Two-electron density-matrix bounds for LiSiH₃, (6e, 9o)

The model geometry is C3v, with these bond lengths in Å: Li–Si 2.47; each Si–H 1.51. Angle: H1–Si–H2 102°. H is the Coulomb Hamiltonian of 6 electrons in the 9 natural orbitals of a ¹A′ CASSCF/cc-pVDZ solution, with 7 inner orbitals (6 a′, 1 a″) kept full. This finite model is defined by its integrals in double precision, and its lower bounds say nothing about the continuum.

Orbitals (Cs labels; main atomic weights; outer means beyond the valence shells):
1 (a′): σ(Si–H); H 1s 50%, Si 3p 27%
2 (a′): σ(Si–H1); Si 3p 40%, H1 1s 39%
3 (a″): σ(Si–H2, Si–H3); H2/H3 1s 59%, Si 3p 40%
4 (a′): σ*(Si–H); H 1s 48%, Si 3s 32%
5 (a′): σ*(Si–H1); Si 3p 54%, H1 1s 26%
6 (a″): σ*(Si–H2, Si–H3); Si 3p 54%, H2/H3 1s 38%
7 (a′), 8 (a″): outer
9 (a′): outer H s

The determinant Φ with occupations |222000000⟩ lies at −298.0989 hartree. E is H's lowest singlet eigenvalue, in millihartree (mEh) from there, and −E will be called the correlation energy. How closely does each positivity condition bound E, and what does it forbid?

Energy bounds are rounded outwards (lower ones down, upper ones up). The gaps and percentages that follow come from the printed numbers, and are rounded down where marked ≥.

⟨H⟩ is linear in the one- and two-electron density matrices (the moments), so its minimum under conditions that every state obeys is a lower bound, here certified in interval arithmetic. The minimizing moments are called the optimum. With annihilators a, occupations n = a†a and their total N, ⟨B†B⟩ ≥ 0 for any linear combination B of monomials aa (D), a†a† (Q) or a†a (G). For aaa (T1) or a†aa (T2), the three-electron terms cancel in ⟨B†B + BB†⟩ ≥ 0. The moments are spin-invariant, and obey the sum rules ⟨X(N − 6)⟩ = ⟨XS_z⟩ = 0 for X = 1 or a†a. So the 6 electrons form 6 singlet and 9 triplet pairs, and the 12 holes 21 and 45. The 918 distinct moments fill blocks of these sizes.
operators | A′ | A″
D, Q, spin 0 | 27 | 18
D, Q, spin 1 | 18 | 18
G, spin 0 | 45 | 36
G, spin 1 | 45 | 36
T1, spin 1/2 | 124 | 116
T1, spin 3/2 | 38 | 46
T2, spin 1/2 | 378 | 351
T2, spin 3/2 | 162 | 162

H couples Φ by V = 80 mEh to a function with occupations |112110000⟩ that lies Δ = 1595 above it, so those two alone reach about Δ/2 − √(V² + Δ²/4) = −4.0. Full CI (1,292 ¹A′ functions) gives a state Ψ with the leading weights |222000000⟩ 0.958, |112110000⟩ 0.0035, |121101000⟩ 0.0035, |202020000⟩ 0.0033, |220002000⟩ 0.0033, |211101000⟩ 0.0020 and occupations 1.975, 1.970, 1.970, 0.025, 0.018, 0.018, 0.009, 0.009, 0.007. Ψ proves E ≤ −62.7120 and is numerically exact, so a lower bound's gap to that is its own slack. Among cheaper upper bounds, CISD (102 functions) gives −60.95, CISDT (394 functions) gives −61.11 and CISDTQ (879 functions) gives −62.6984.

In the ladder, Pauli caps each spin orbital at one electron. An eigenvalue is the least value of a condition's mean square over B with coefficients of norm 1, and the last column has those below −10⁻⁵ of the next two conditions, at each optimum.
conditions | E ≥ | gap | gap over −E | seconds | eigenvalues
D | −1230 | 1167.288 | 1861% | 0.4 | Q −1.1, G −2.4
D+Pauli | −1127 | 1064.288 | 1697% | 0.4 | Q −0.98, G −1.6
DQ | −159.2 | 96.488 | 154% | 0.4 | G −0.34, T1 −0.068
DG | −68.83 | 6.118 | 9.8% | 0.6 | Q −0.017, T1 −0.017
DQG | −67.32 | 4.608 | 7.3% | 0.7 | T1 −0.0048, T2 −0.0070
DQG+T1 | −65.55 | 2.838 | 4.5% | 1.4 | T2 −0.0035
DQG+T2 | −62.7687 | 0.0567 | 0.090% | 11 | –
DQG+T1+T2 | −62.7679 | 0.0559 | 0.089% | 17 | –

D alone lets orbital 1 [σ(Si–H)] hold 2.88 electrons, and Pauli closes 8.8% of the D gap.

The D+Pauli optimum violates Q, for example on orbitals 1 [σ(Si–H)] and 2 [σ(Si–H1)]. Take B₁ = a†₁↑a†₁↓ and B₂ = a†₂↑a†₂↓.
rounded mean of | Ψ | D+Pauli
B₁†B₁ = (1−n₁↑)(1−n₁↓) = 1 − n₁↑ − n₁↓ + n₁↑n₁↓ | 0.004 | 0.305
B₂†B₂ = (1−n₂↑)(1−n₂↓) = 1 − n₂↑ − n₂↓ + n₂↑n₂↓ | 0.008 | 0.055
B₁†B₂ = a₁↓a₁↑a†₂↑a†₂↓ = a†₂↑a†₂↓a₁↓a₁↑ | 0.005 | −0.664
In the last column the cross term's size exceeds the Cauchy–Schwarz limit √(0.305×0.055) = 0.130. For B = B₁ + B₂, ⟨B†B⟩ = 0.305 + 0.055 − 2×0.664 = −0.968, against 0.022 in Ψ. In all, Q closes 91% of the D+Pauli gap. Imposing this 2×2 block alone gives E ≥ −1100, or 2.8% of the gain from Q. All of Q on these 2 orbitals gives E ≥ −913, or 22% of that gain.

The DQ optimum violates G, for example on orbitals 1 [σ(Si–H)] and 3 [σ(Si–H2, Si–H3)]. For B = a†₁↑a₃↑, B†B = (1−n₁↑)n₃↑ = n₃↑ − n₁↑n₃↑ has the mean 0.012 in Ψ, but −0.010 in that optimum. In all, G closes 95% of the DQ gap. Imposing this inequality alone gives E ≥ −158.5, or 0.8% of the gain from G. All of G on these 2 orbitals gives E ≥ −157.2, or 2.2% of that gain.

The DG optimum violates Q, for example on orbitals 2 [σ(Si–H1)], 3 [σ(Si–H2, Si–H3)] and 5 [σ*(Si–H1)]. Take B₁ = a†₅↑a†₅↓, B₂ = a†₃↑a†₃↓ and B₃ = a†₂↑a†₂↓.
rounded mean of | Ψ | DG
B₁†B₁ = (1−n₅↑)(1−n₅↓) = 1 − n₅↑ − n₅↓ + n₅↑n₅↓ | 0.9864 | 0.9863
B₂†B₂ = (1−n₃↑)(1−n₃↓) = 1 − n₃↑ − n₃↓ + n₃↑n₃↓ | 0.0085 | 0.0085
B₃†B₃ = (1−n₂↑)(1−n₂↓) = 1 − n₂↑ − n₂↓ + n₂↑n₂↓ | 0.0085 | 0.0085
B₁†B₂ = a₅↓a₅↑a†₃↑a†₃↓ = a†₃↑a†₃↓a₅↓a₅↑ | −0.0188 | −0.0386
B₁†B₃ = a₅↓a₅↑a†₂↑a†₂↓ = a†₂↑a†₂↓a₅↓a₅↑ | −0.0581 | −0.0671
B₂†B₃ = a₃↓a₃↑a†₂↑a†₂↓ = a†₂↑a†₂↓a₃↓a₃↑ | 0.0033 | −0.0057
For B = B₁ + 6B₂ + 7B₃, the last column gives ⟨B†B⟩ = 0.9863 + 36×0.0085 + 49×0.0085 − 12×0.0386 − 14×0.0671 − 84×0.0057 = −0.1726, against 0.9471 in Ψ. In all, Q closes 25% of the DG gap. Imposing this 3×3 block alone gives E ≥ −68.81, or 1.3% of the gain from Q. All of Q on these 3 orbitals gives E ≥ −68.80, or 2.0% of that gain.

The DQG optimum violates T1, for example on orbitals 1 [σ(Si–H)], 4 [σ*(Si–H)], 5 [σ*(Si–H1)], 6 [σ*(Si–H2, Si–H3)] and 9 [outer H s]. Take B₁ = a₆↓a₆↑a₁↑, B₂ = a₅↓a₅↑a₁↑, B₃ = a₉↑a₄↓a₁↑ and B₄ = a₄↓a₄↑a₁↑ (braces are anticommutators).
rounded mean of | Ψ | DQG
{B₁†, B₁} = n₁↑n₆↑n₆↓ + (1−n₁↑)(1−n₆↑)(1−n₆↓) = 1 − n₁↑ − n₆↑ − n₆↓ + n₁↑n₆↑ + n₁↑n₆↓ + n₆↑n₆↓ | 0.01311 | 0.01154
{B₂†, B₂} = n₁↑n₅↑n₅↓ + (1−n₁↑)(1−n₅↑)(1−n₅↓) | 0.01311 | 0.01154
{B₃†, B₃} = n₁↑n₄↓n₉↑ + (1−n₁↑)(1−n₄↓)(1−n₉↑) | 0.00663 | 0.00386
{B₄†, B₄} = n₁↑n₄↑n₄↓ + (1−n₁↑)(1−n₄↑)(1−n₄↓) | 0.00872 | 0.00355
{B₁†, B₂} = [n₁↑ + (1−n₁↑)]a†₆↑a†₆↓a₅↓a₅↑ = a†₆↑a†₆↓a₅↓a₅↑ | 0.00225 | 0.00423
{B₁†, B₃} = [n₁↑ + (1−n₁↑)]a†₆↑a†₆↓a₉↑a₄↓ = a†₆↑a†₆↓a₉↑a₄↓ | −0.00003 | −0.00020
{B₁†, B₄} = [n₁↑ + (1−n₁↑)]a†₆↑a†₆↓a₄↓a₄↑ = a†₆↑a†₆↓a₄↓a₄↑ | 0.00411 | 0.00506
{B₂†, B₃} = [n₁↑ + (1−n₁↑)]a†₅↑a†₅↓a₉↑a₄↓ = a†₅↑a†₅↓a₉↑a₄↓ | −0.00003 | −0.00020
{B₂†, B₄} = [n₁↑ + (1−n₁↑)]a†₅↑a†₅↓a₄↓a₄↑ = a†₅↑a†₅↓a₄↓a₄↑ | 0.00411 | 0.00506
{B₃†, B₄} = −[n₁↑n₄↓ − (1−n₁↑)(1−n₄↓)]a†₉↑a₄↑ = (1 − n₁↑ − n₄↓)a†₉↑a₄↑ | 0.00086 | 0.00175
For B = B₁ + B₂ + B₃ − 3B₄, the last column gives ⟨B†B + BB†⟩ = 0.01154 + 0.01154 + 0.00386 + 9×0.00355 + 2×0.00423 − 2×0.00020 − 6×0.00506 − 2×0.00020 − 6×0.00506 − 6×0.00175 = −0.00467, against 0.06123 in Ψ. In all, T1 closes 38% of the DQG gap. Imposing this 4×4 block alone gains next to nothing. All of T1 on these 5 orbitals gains next to nothing.

The DQG optimum violates T2, for example on orbitals 1 [σ(Si–H)], 2 [σ(Si–H1)] and 3 [σ(Si–H2, Si–H3)]. Take B₁ = a†₃↓a₂↑a₁↑, B₂ = a†₂↓a₃↑a₁↑ and B₃ = a†₁↓a₃↑a₂↑.
rounded mean of | Ψ | DQG
{B₁†, B₁} = n₁↑n₂↑(1−n₃↓) + (1−n₁↑)(1−n₂↑)n₃↓ = n₃↓ + n₁↑n₂↑ − n₁↑n₃↓ − n₂↑n₃↓ | 0.0089 | 0.0065
{B₂†, B₂} = n₁↑(1−n₂↓)n₃↑ + (1−n₁↑)n₂↓(1−n₃↑) | 0.0089 | 0.0065
{B₃†, B₃} = (1−n₁↓)n₂↑n₃↑ + n₁↓(1−n₂↑)(1−n₃↑) | 0.0050 | 0.0045
{B₁†, B₂} = −[n₁↑ + (1−n₁↑)]a†₂↑a†₂↓a₃↓a₃↑ = −a†₂↑a†₂↓a₃↓a₃↑ | −0.0033 | −0.0027
{B₁†, B₃} = [n₂↑ + (1−n₂↑)]a†₁↑a†₁↓a₃↓a₃↑ = a†₁↑a†₁↓a₃↓a₃↑ | 0.0046 | 0.0055
{B₂†, B₃} = −[n₃↑ + (1−n₃↑)]a†₁↑a†₁↓a₂↓a₂↑ = −a†₁↑a†₁↓a₂↓a₂↑ | −0.0046 | −0.0055
For B = B₁ − B₂ − 2B₃, the last column gives ⟨B†B + BB†⟩ = 0.0065 + 0.0065 + 4×0.0045 + 2×0.0027 − 4×0.0055 − 4×0.0055 = −0.0076, against 0.0076 in Ψ. In all, T2 closes 99% of the DQG gap. Imposing this 3×3 block alone gives E ≥ −67.30, or 0.4% of the gain from T2. All of T2 on these 3 orbitals gives E ≥ −67.30, or 0.4% of that gain.

T2 closes 98% of the DQG+T1 gap. Its eigenvalue −0.0035 at that optimum belongs to B = 0.29 a†₁↓a₂↓a₂↑ + 0.29 a†₁↓a₃↓a₃↑ − 0.21 n₄↓a₁↑ + 0.20 a†₅↑a₄↑a₂↑ + 0.20 a†₆↑a₄↑a₃↑ + …

The optima's moments, here and above, are uncertified. In this selection, n with no arrow counts both spins, and S is an orbital's spin.
rounded mean of | Ψ | DQG+T1+T2 | DQG+T1 | DQG | DQ
n₁ | 1.975 | 1.975 | 1.974 | 1.973 | 1.946
n₂, n₃ | 1.970 | 1.970 | 1.968 | 1.967 | 1.924
n₄ | 0.025 | 0.025 | 0.025 | 0.026 | 0.049
n₅, n₆ | 0.018 | 0.018 | 0.020 | 0.020 | 0.028
n₇, n₈ | 0.009 | 0.009 | 0.010 | 0.010 | 0.040
n₉ | 0.007 | 0.007 | 0.008 | 0.007 | 0.022
a†₅↑a†₅↓a₂↓a₂↑ | −0.058 | −0.058 | −0.061 | −0.065 | −0.105
a†₄↑a†₄↓a₁↓a₁↑ | −0.045 | −0.045 | −0.050 | −0.055 | −0.117
a†₄↑a†₄↓a₂↓a₂↑ | −0.040 | −0.040 | −0.041 | −0.041 | −0.050
S₁·S₂ | −0.005 | −0.005 | −0.004 | −0.003 | 0.004
S₄·S₅ | −0.004 | −0.004 | −0.004 | −0.004 | −0.009

So −62.7679 ≤ E ≤ −62.7120. CISD provably holds at least 60.95/67.32 ≥ 90.5% of the correlation energy by DQG, and 60.95/62.7679 ≥ 97.1% by DQG+T1+T2.